Cutting a ring of 12 sites into fragments: lower bounds in the attractive Hubbard model

The 12 sites have one orbital each, and the 12 bonds are 1–2–…–12 and 1–12. The Hamiltonian is H = −t Σ hᵢⱼ + U Σ nᵢ↑nᵢ↓, where hᵢⱼ = Σσ (c†ᵢσ cⱼσ + h.c.) hops along a bond. Here t = 1 and U = −4, so energies are in units of t.

We bound E₀, the lowest energy of this finite lattice model with 11 electrons, using interacting pieces of at most four sites.

Bounds are rounded outwards (lower ones down, upper ones up). Gaps and percentages come from the printed numbers.

From above, the best determinant found gives −26.275 and a Lanczos vector of spin 1/2 over 731,808 determinants gives E₀ ≤ −28.041, with a hopping energy of −12.1. For a lower bound, put xᵢ = nᵢ − 1 and qᵢ = xᵢ²/2. Since Σxᵢ = −1, the on-site terms equal −4Σqᵢ + 2, and any multiple μ(Σxᵢ + 1) can be subtracted. If H is cut into pieces, E₀ is at least the sum of their lowest eigenvalues, each taken over all electron numbers N and spins S (Anderson's bound).

Start with the stars (a site and its neighbours). Each term is shared equally among those of the 12 pieces that contain it. Here μ = 0, which leaves a constant of 2. Like pieces share a row.

piece | how many | N, S | energy ≥
−(1/2)(h₁₂ + h₂₃) − (4/3)(q₁ + q₂ + q₃) | 12 | 2, 0 or 4, 0 | −2.7932

So E₀ ≥ 2 − 12×2.7932 = −31.5184. The pieces' ground states disagree: ⟨q₁⟩ is 0.357 in {1, 2, 12} but 0.413 in {1, 11, 12} (the symmetry-averaged trial state has 0.373). Moving a little of a term to the piece where it contributes the higher energy raises the sum.

The next table tunes the shares, then adds a free-electron piece that spans the whole graph (its minimum is −Σ|one-electron levels|), and then lets overlapping pieces trade terms Sᵢ·Sⱼ, xᵢxⱼ and longer hops that cancel in the sum. Each entry has its own tuned μ.

pieces | how many | sites in each | equal | tuned | free piece | trades | gap/hopping energy | seconds
bonds | 12 | 2 | −35.60 | −35.60 | −34.01 | −34.01 | 49% | 0.1
stars | 12 | 3 | −31.52 | −30.62 | −30.62 | −30.62 | 21% | 0.2
connected sets of four | 12 | 4 | −30.96 | −29.90 | −29.90 | −29.63 | 13% | 0.3

For the connected sets of four, the three steps remove 36%, 0% and 9% of the equal shares' gap.

Here is a whole certificate on the connected sets of four, with the shares from the column “trades” rounded. Here μ = −0.1, which leaves a constant of 2.1. Copies are images under the symmetries of H. A piece's slack is its mean in the symmetry-averaged trial state less its bound.

piece | copies | N, S | energy ≥ | slack
−0.3(h₁₂ + h₃₄) − 0.05h₁₄ − 0.35h₂₃ − 2(q₂ + q₃) + 0.05(x₂ + x₃) − 0.05(x₁x₂ + x₃x₄) + 0.1x₂x₃ − 0.3(S₁·S₂ + S₃·S₄) + 0.6S₂·S₃ | 12 | 4, 0 | −2.573 | 0.123
−0.05(h₁₂ + h₁,₁₂ + h₂₃ + h₃₄ + h₄₅ + h₅₆ + h₆₇ + h₇₈ + h₈₉ + h₉,₁₀ + h₁₀,₁₁ + h₁₁,₁₂) + 0.05(h₁₄ + h₁,₁₀ + h₂₅ + h₂,₁₁ + h₃₆ + h₃,₁₂ + h₄₇ + h₅₈ + h₆₉ + h₇,₁₀ + h₈,₁₁ + h₉,₁₂) | 1 | free | −0.947 | 0.208

So E₀ ≥ 2.1 − 12×2.573 − 0.947 = −29.723. The slacks of all copies add up to 1.684, which is this certificate's gap up to rounding, and 88% of that lies in the piece on {1, 2, 3, 4} and its images. The best entry in the table of all the cuts gives −29.63 ≤ E₀ ≤ −28.041.